The first gap of a non-separable two-dimensional optical lattice, without searching the zone

An atom in the infinite continuum has H = −(∂x² + ∂y²) + V, of period 2π in each coordinate, with

V = −0.6 C₁ − 0.5 C₂ − 0.1 C₃ − 0.2 C₄
C₁ = cos x
C₂ = cos y
C₃ = cos 2x
C₄ = cos x cos y

All quantities are dimensionless, and Eₙ(k) is the nth Bloch level. Bound Δ = min E₂(k) − max E₁(k).

Bounds are rounded outwards (lower ones down, upper ones up). Percentages and bounds on Δ come from the printed numbers.

First compare with separable potentials. For factors in [−1, 1], a product falls short of 1 by at most the sum of their shortfalls, and is at most the mean of their squares. Both bounds are exact at the origin:

−1 + cos x + cos y ≤ C₄ ≤ 1/2 + (1/4) cos 2x + (1/4) cos 2y
V ≥ V₋ = −0.1 − 0.6 cos x − 0.15 cos 2x − 0.5 cos y − 0.05 cos 2y
V ≤ V₊ = 0.2 − 0.8 cos x − 0.1 cos 2x − 0.7 cos y

Their bands are sums of one-dimensional bands, whose edges are periodic or antiperiodic levels. Leaving out the constants:

axis | V₋: band 1 starts above | V₋: band 2 starts above | V₊: band 1 ends below
x | −0.176 | 0.518 | −0.233
y | −0.118 | 0.470 | −0.151

So E₁ ≤ 0.2 − 0.233 − 0.151 = −0.184 and, exciting along y, E₂ ≥ −0.1 − 0.176 + 0.47 = 0.194. That proves Δ ≥ 0.378.

Next put walls at x, y = ±π. Every Bloch state is allowed by free (Neumann) walls, and every state within hard (Dirichlet) walls obeys any Bloch condition. So at all k, E₂ is at least the second free level N₂, and E₁ at most the first hard level D₁. The box's states separate by parity. Term by term, V ≥ v = −(0.6×1 + 0.5×1 + 0.1×1 + 0.2×1) = −1.4.

The factor cosⁿ(x/2) vanishes on the walls, and has ⟨−∂x²⟩ = n²/(8n − 4) and ⟨cos hx⟩ = n!²/[(n − h)!(n + h)!]. The product with n = 2 and 2 has kinetic energy 1/3 + 1/3, and ⟨C₁⟩ = 2/3, ⟨C₂⟩ = 2/3, ⟨C₃⟩ = 1/6 and ⟨C₄⟩ = 4/9. So D₁ ≤ −0.172.

N₂ is the least of the second all-even free level and the other parities' lowest ones. To see how one is bounded, take the lowest that is odd only in y.

function | kinetic energy t | mean square
f₁ = sin(y/2) | 0.25 | 1/2
f₂ = cos x sin(y/2) | 1.25 | 1/4
f₃ = sin(3y/2) | 2.25 | 1/2
f₄ = cos x sin(3y/2) | 3.25 | 1/4
f₅ = cos 2x sin(y/2) | 4.25 | 1/4
f₆ = cos 2x sin(3y/2) | 6.25 | 1/4
f₇ = cos 3x sin(y/2) | 9.25 | 1/4

C₁f₁ = f₂
C₂f₁ = −(1/2) f₁ + (1/2) f₃
C₃f₁ = f₅
C₄f₁ = −(1/2) f₂ + (1/2) f₄
Vf₁ = 0.25 f₁ − 0.5 f₂ − 0.25 f₃ − 0.1 f₄ − 0.1 f₅
C₁f₂ = (1/2) f₁ + (1/2) f₅
C₂f₂ = −(1/2) f₂ + (1/2) f₄
C₃f₂ = (1/2) f₂ + (1/2) f₇
C₄f₂ = −(1/4) f₁ + (1/4) f₃ − (1/4) f₅ + (1/4) f₆
Vf₂ = −0.25 f₁ + 0.2 f₂ − 0.05 f₃ − 0.25 f₄ − 0.25 f₅ − 0.05 f₆ − 0.05 f₇

Orthogonal to f₁ and f₂, H ≥ t + v ≥ 2.25 − 1.4 = 0.85. So E = 0.24 is a lower bound if the Schur complement of H − E on f₁ and f₂ is nonnegative. Each other function lowers that by at most the product of its couplings over t + v − E, which leaves 1/2 × [[a, b], [b, c]], with
a = 0.26 − 0.0625/0.61 − 0.005/1.61 − 0.005/2.61 ≥ 0.152
c = 0.605 − 0.0025/0.61 − 0.03125/1.61 − 0.03125/2.61 − 0.00125/4.61 − 0.00125/7.61 ≥ 0.569
|b| = |−0.25 − 0.0125/0.61 − 0.0125/1.61 − 0.0125/2.61| ≤ 0.284
As a > 0 and ac ≥ b², this level is at least 0.24. That is above the 0.194 from V₋.

In large bases of sines and cosines, Ritz's method and a Schur complement, with V ≥ −1.4 on the omitted functions, give:

walls | first function | its energy | lowest level | second level
free | 1 | 0 | [−0.331, −0.330] | [0.912, 0.913]
free | sin(y/2) | 0.5 | [0.32611, 0.32612] | –
free | sin(x/2) | 0.55 | [0.423, 0.424] | –
free | sin(x/2) sin(y/2) | 1 | [0.950, 0.951] | –
hard | cos(x/2) cos(y/2) | −0.1 | [−0.21073, −0.21072] | –

So N₂ ≥ 0.32611, from the sin(y/2) level, D₁ ≤ −0.21072, and Δ ≥ 0.53683. Conversely, E₂ ≤ 0.32612 at k = (0, 1/2) and E₁ ≥ −0.21073 at (1/2, 1/2), so Δ ≤ 0.53685. Reflected in the walls, a box's states are Bloch states, and here the walls lose nothing within the precision. Smaller bases, with at least one function for each level, fall short of that upper bound on Δ as follows.

kinetic energy up to | free functions | N₂ ≥ | D₁ ≤ | Δ ≥ | relative shortfall | time
1 | 6 | −0.32 | −0.09 | −0.23 | 143% | 8 ms
2.5 | 13 | 0.309 | −0.204 | 0.513 | 4.4% | 18 ms
5 | 22 | 0.3258 | −0.2085 | 0.5343 | 0.47% | 8 ms
10 | 39 | 0.32611 | −0.21070 | 0.53681 | 0.0075% | 9 ms

Moving one pair of walls to 0 and 2π gives N₂ ≥ −0.277 and D₁ ≤ 0.523 for x; N₂ ≥ −0.262 and D₁ ≤ 0.403 for y. Each of these fails to separate the bands.